Quantum Max Cut on a polyhedron of 16 triangles and 1 hexagon

On 12 qubits, hᵢⱼ = (1 − SWAPᵢⱼ)/2 projects on a singlet. Bound the top eigenvalue λ of Σ hᵢⱼ over the 27 edges 1–2, 1–4, 1–11, 2–3, 2–4, 2–11, 3–4, 3–7, 3–8, 3–11, 4–5, 4–6, 4–7, 5–6, 5–9, 6–7, 6–9, 7–8, 7–9, 8–9, 8–10, 8–11, 9–10, 9–12, 10–11, 10–12, 11–12.

Bounds are rounded outwards (lower ones down, upper ones up). Percentages come from the printed bounds, and the share of λ that the matching achieves is rounded down.

Any state's score bounds λ from below. A maximum cut, {1,2,5,6,7,8,10,12} | {3,4,9,11}, misses 1–2, 3–4, 3–11, 5–6, 6–7, 7–8, 8–10, 10–12, and scores 19/2 as a product state. Singlets on the matching 1–2, 3–7, 4–6, 5–9, 8–10, 11–12 leave 1/4 on the other edges, and score 6 + 21/4 = 11.25.

From above, a star of d edges has Σh ≤ (d+1)/2, so the positive parts of 2⟨h⟩ − 1 form a fractional matching. Its dual, yᵢ + yⱼ ≥ 1 with y = 1/2 on every vertex, gives λ ≤ (27 + 6)/2 = 16.5.

Squares of Hermitian operators are nonnegative, and expand by h² = h and {hᵢⱼ, hᵢₖ} = (hᵢⱼ + hᵢₖ − hⱼₖ)/2. Images are under the 6 symmetries generated by (4 11)(5 12)(6 10)(7 8) and (1 5)(2 6)(3 7)(9 11).
  (5 − 2h₁,₂ − 3(h₁,₄ + h₁,₁₁))² = 25 − 10h₁,₂ − 13.5(h₁,₄ + h₁,₁₁) − 3(h₂,₄ + h₂,₁₁) − 4.5h₄,₁₁, weight 8, 3 images
  (10 − 5h₂,₃ − 3(h₃,₄ + h₃,₁₁) − 4(h₃,₇ + h₃,₈))² = 100 − 40h₂,₃ − 27(h₃,₄ + h₃,₁₁) − 34(h₃,₇ + h₃,₈) − 7.5(h₂,₄ + h₂,₁₁) − 10(h₂,₇ + h₂,₈) − 6(h₄,₇ + h₄,₈ + h₇,₁₁ + h₈,₁₁) − 4.5h₄,₁₁ − 8h₇,₈, weight 12, 3 images
  (10 − 4(h₁,₄ + h₄,₅) − 2(h₂,₄ + h₄,₆) − 3(h₃,₄ + h₄,₇))² ≤ 100 − 36(h₁,₄ + h₄,₅) − 20(h₂,₄ + h₄,₆) − 28.5(h₃,₄ + h₄,₇) − 4(h₁,₂ + h₅,₆) − 3(h₂,₃ + h₆,₇) − 4.5h₃,₇ (non-edges dropped), weight 13, 3 images
  (3 − 2(h₁,₂ + h₁,₄ + h₂,₄))² = 9 − 6(h₁,₂ + h₁,₄ + h₂,₄), weight 66, 6 images
  (3 − 2(h₂,₃ + h₂,₄ + h₃,₄))² = 9 − 6(h₂,₃ + h₂,₄ + h₃,₄), weight 34, 6 images
The weighted sum is ≥ 0, with constant 3×8×25 + 3×12×100 + 3×13×100 + 6×66×9 + 6×34×9 = 13500. Dropping non-edges, each coefficient of −h should reach 972:
  1–2, 5–6, 10–12: 8×10 + 2×13×4 + 2×66×6 = 976
  1–4, 1–11, 4–5, 5–9, 9–12, 11–12: 8×13.5 + 13×36 + 66×6 = 972
  2–3, 6–7, 8–10: 12×40 + 2×13×3 + 2×34×6 = 966, short by 6 each
  2–4, 2–11, 4–6, 6–9, 9–10, 10–11: 8×3 + 12×7.5 + 13×20 + 66×6 + 34×6 = 974
  3–4, 3–11, 4–7, 7–9, 8–9, 8–11: 12×27 + 12×6 + 13×28.5 + 34×6 = 970.5, short by 1.5 each
  3–7, 3–8, 7–8: 2×12×34 + 12×8 + 13×4.5 = 970.5, short by 1.5 each
Since h ≤ 1, λ ≤ (13500 + 31.5)/972 < 13.9213.

Diagonalization certifies 12.6414 ≤ λ ≤ 12.6415. Measured from the lower end, the stars are 31% off and these squares 10%. At level k of a hierarchy, a semidefinite program finds the best sum of squares of degree-k polynomials in Paulis or swaps:
  Pauli level 1 (16 moments): λ ≤ 16.7402, 32% off
  swap level 1 (286 moments): λ ≤ 12.9346, 2.3% off
  Pauli level 2 (286 moments, 0.2 s): λ ≤ 12.7819, 1.1% off

Uncertified ⟨h⟩ at swap level 1 (in brackets, the top eigenstate), for one edge of each symmetry class: 0.62 (0.60) on 1–2, 0.58 (0.58) on 1–4, 0.70 (0.76) on 2–3, 0.28 (0.24) on 2–4, 0.42 (0.41) on 3–4, 0.45 (0.39) on 3–7.

Total spin 6 scores 0. For each lower total spin S, the top eigenvalue, and its bound from swap level 1 with ⟨hS²⟩ = S(S+1)⟨h⟩ imposed:
  S = 5, irrep [11,1], dimension 12 − 1 = 11: 4; bound 4.033
  S = 4, irrep [10,2], dimension 66 − 12 = 54: 7.596; bound 7.695
  S = 3, irrep [9,3], dimension 220 − 66 = 154: 10.487; bound 10.553
  S = 2, irrep [8,4], dimension 495 − 220 = 275: 11.668; bound 11.975
  S = 1, irrep [7,5], dimension 792 − 495 = 297: 12.252; bound 12.726
  S = 0, irrep [6,6], dimension 924 − 792 = 132: 12.641; bound 12.904
Only S = 0 and 1 have bounds reaching λ.

By the printed squares alone, the matching achieves 11.25/13.9213 ≥ 80.8% of λ.